Concavity in a coupling for two bosons and an impurity on a pentagon

The bonds ⟨ij⟩ are 1–2, 1–5, 2–3, 3–4, 4–5. Two bosons hop with amplitude −t and an impurity with −t′. Two bosons on one site have energy U, and each boson on the impurity's site adds V. Bound the lowest eigenvalue E(V) over the whole range given, and at its midpoint the ground-state mean O of dH/dV, which is the number of bosons on the impurity's site.
  (a) t = 3; t′ = 3; U = 2; −1 ≤ V ≤ 5
  (b) t = 1; t′ = 2; U = −2; −3 ≤ V ≤ −1
  (c) t = 1; t′ = 4; U = 8; 1 ≤ V ≤ 3

Bounds are rounded outwards (lower ones down, upper ones up). Percentages come from the rounded numbers as printed.

(a) Let ψ depend on the particles' sites, in the order named. No off-diagonal element is positive, so by Perron–Frobenius some ground state is nonnegative and has every symmetry. Up to the site permutations (1 2 3 4 5) and (1 2)(3 5), and exchanging the bosons, the amplitudes (with their weights) are ψ₁ on [1,1,1] (5), ψ₂ on [1,1,2] (10), ψ₃ on [1,1,3] (10), ψ₄ on [1,2,1] (20), ψ₅ on [1,2,3] (20), ψ₆ on [1,2,4] (10), ψ₇ on [1,3,1] (20), ψ₈ on [1,3,2] (10), ψ₉ on [1,3,4] (20). The weight w counts the configurations that share an amplitude. H is symmetric for the squared norm Σ wψ², and ⟨H⟩ = Σ wψ(Hψ)/Σ wψ². On the amplitudes, H acts as
  (Hψ)₁ = (2 + 2V)ψ₁ − 6ψ₂ − 12ψ₄
  (Hψ)₂ = −3ψ₁ + 2ψ₂ − 3ψ₃ − 6ψ₄ − 6ψ₅
  (Hψ)₃ = −3ψ₂ − ψ₃ − 6ψ₅ − 6ψ₆
  (Hψ)₄ = −3ψ₁ − 3ψ₂ + (−3 + V)ψ₄ − 3ψ₅ − 3ψ₇ − 3ψ₈
  (Hψ)₅ = −3ψ₂ − 3ψ₃ − 3ψ₄ − 3ψ₆ − 3ψ₇ − 3ψ₉
  (Hψ)₆ = −6ψ₃ − 6ψ₅ − 6ψ₉
  (Hψ)₇ = −3ψ₄ − 3ψ₅ + (−3 + V)ψ₇ − 3ψ₈ − 6ψ₉
  (Hψ)₈ = −6ψ₄ − 6ψ₇ − 6ψ₉
  (Hψ)₉ = −3ψ₅ − 3ψ₆ − 6ψ₇ − 3ψ₈ − 3ψ₉

For any positive ψ, the lowest level is a weighted average of the entry-by-entry ratios Hψ/ψ, as the overlap of ψ with that nonnegative ground state shows. So the least ratio is a lower bound (Barta). Barta's bound at the two ends:
  at V = −1, ψ = (56, 49, 45, 59, 53, 51, 60, 58, 56) gives Hψ = (−1002, −877, −816, −1064, −960, −924, −1086, −1050, −1014) and E ≥ −272/15 ≥ −18.14
  at V = 5, ψ = (22, 38, 48, 32, 48, 54, 37, 44, 50) gives Hψ = (−348, −614, −774, −503, −777, −876, −598, −714, −810) and E ≥ −357/22 ≥ −16.23
A minimum of linear functions is concave, so in between E lies above the chord through these bounds: E ≥ −17.822 + 0.318V, with its left end kept and its slope rounded down.

The trial state (9, 11, 12, 11, 13, 14, 12, 13, 14) gives
  E ≤ [−8100 − 20350 − 24840 − 45540 − 57720 − 32760 − 55440 − 28860 − 65520 + (810 + 2420 + 2880)V]/(405 + 1210 + 1440 + 2420 + 3380 + 1960 + 2880 + 1690 + 3920) = (−339130 + 6110V)/19305,
so −17.186 ≤ E(2) ≤ −16.93. The midpoint's ground state is a trial state at both ends, so E(midpoint ± s) ≤ E(midpoint) ± sO. Thus (−16.23 + 16.93)/3 ≤ O ≤ (−16.93 + 18.14)/3, or 0.233 ≤ O ≤ 0.404. Numerically (uncertified) E(2) ≈ −16.937 and O ≈ 0.315, so the range is 54% of |O|.

(b) Now
  (Hψ)₁ = (−2 + 2V)ψ₁ − 4ψ₂ − 4ψ₄
  (Hψ)₂ = −2ψ₁ − 2ψ₂ − 2ψ₃ − 2ψ₄ − 2ψ₅
  (Hψ)₃ = −2ψ₂ − 4ψ₃ − 2ψ₅ − 2ψ₆
  (Hψ)₄ = −ψ₁ − ψ₂ + (−2 + V)ψ₄ − 2ψ₅ − ψ₇ − ψ₈
  (Hψ)₅ = −ψ₂ − ψ₃ − 2ψ₄ − 2ψ₆ − ψ₇ − ψ₉
  (Hψ)₆ = −2ψ₃ − 4ψ₅ − 2ψ₉
  (Hψ)₇ = −ψ₄ − ψ₅ + (−1 + V)ψ₇ − 2ψ₈ − 3ψ₉
  (Hψ)₈ = −2ψ₄ − 4ψ₇ − 2ψ₉
  (Hψ)₉ = −ψ₅ − ψ₆ − 3ψ₇ − ψ₈ − 2ψ₉

Barta's bound at the two ends:
  at V = −3, ψ = (51, 20, 11, 18, 9, 7, 9, 8, 6) gives Hψ = (−560, −218, −116, −196, −96, −70, −97, −84, −63) and E ≥ −560/51 ≥ −10.99
  at V = −1, ψ = (58, 42, 35, 32, 25, 23, 22, 21, 19) gives Hψ = (−528, −384, −320, −289, −228, −208, −200, −190, −173) and E ≥ −64/7 ≥ −9.15
The chord gives E ≥ −8.23 + 0.92V.

The trial state (15, 8, 5, 7, 4, 3, 4, 3, 3) gives
  E ≤ [−6750 − 6240 − 2500 − 7280 − 3200 − 960 − 2400 − 1080 − 1680 + (2250 + 980 + 320)V]/(1125 + 640 + 250 + 980 + 320 + 90 + 320 + 90 + 180) = (−32090 + 3550V)/3995,
so −10.070 ≤ E(−2) ≤ −9.8. The ends then give (−9.15 + 9.8) ≤ O ≤ (−9.8 + 10.99), or 0.650 ≤ O ≤ 1.190. Numerically E(−2) ≈ −9.829 and O ≈ 0.882, so the range is 61% of |O|.

(c) Now
  (Hψ)₁ = (8 + 2V)ψ₁ − 8ψ₂ − 4ψ₄
  (Hψ)₂ = −4ψ₁ + 8ψ₂ − 4ψ₃ − 2ψ₄ − 2ψ₅
  (Hψ)₃ = −4ψ₂ + 4ψ₃ − 2ψ₅ − 2ψ₆
  (Hψ)₄ = −ψ₁ − ψ₂ + (−4 + V)ψ₄ − 4ψ₅ − ψ₇ − ψ₈
  (Hψ)₅ = −ψ₂ − ψ₃ − 4ψ₄ − 4ψ₆ − ψ₇ − ψ₉
  (Hψ)₆ = −2ψ₃ − 8ψ₅ − 2ψ₉
  (Hψ)₇ = −ψ₄ − ψ₅ + (−1 + V)ψ₇ − 4ψ₈ − 5ψ₉
  (Hψ)₈ = −2ψ₄ − 8ψ₇ − 2ψ₉
  (Hψ)₉ = −ψ₅ − ψ₆ − 5ψ₇ − ψ₈ − 4ψ₉

Barta's bound at the two ends:
  at V = 1, ψ = (10, 11, 11, 27, 30, 31, 38, 40, 41) gives Hψ = (−96, −110, −122, −300, −333, −344, −422, −440, −455) and E ≥ −100/9 ≥ −11.12
  at V = 3, ψ = (9, 13, 16, 29, 40, 44, 43, 49, 54) gives Hψ = (−94, −134, −156, −303, −418, −460, −449, −510, −564) and E ≥ −115/11 ≥ −10.46
The chord gives E ≥ −11.45 + 0.33V.

The trial state (3, 4, 4, 9, 11, 12, 13, 14, 15) gives
  E ≤ [−660 − 1440 − 1840 − 20520 − 26400 − 15120 − 42640 − 21280 − 48600 + (90 + 1620 + 3380)V]/(45 + 160 + 160 + 1620 + 2420 + 1440 + 3380 + 1960 + 4500) = (−178500 + 5090V)/15685,
so −10.790 ≤ E(2) ≤ −10.73. The ends then give (−10.46 + 10.73) ≤ O ≤ (−10.73 + 11.12), or 0.270 ≤ O ≤ 0.390. Numerically E(2) ≈ −10.734 and O ≈ 0.320, so the range is 38% of |O|.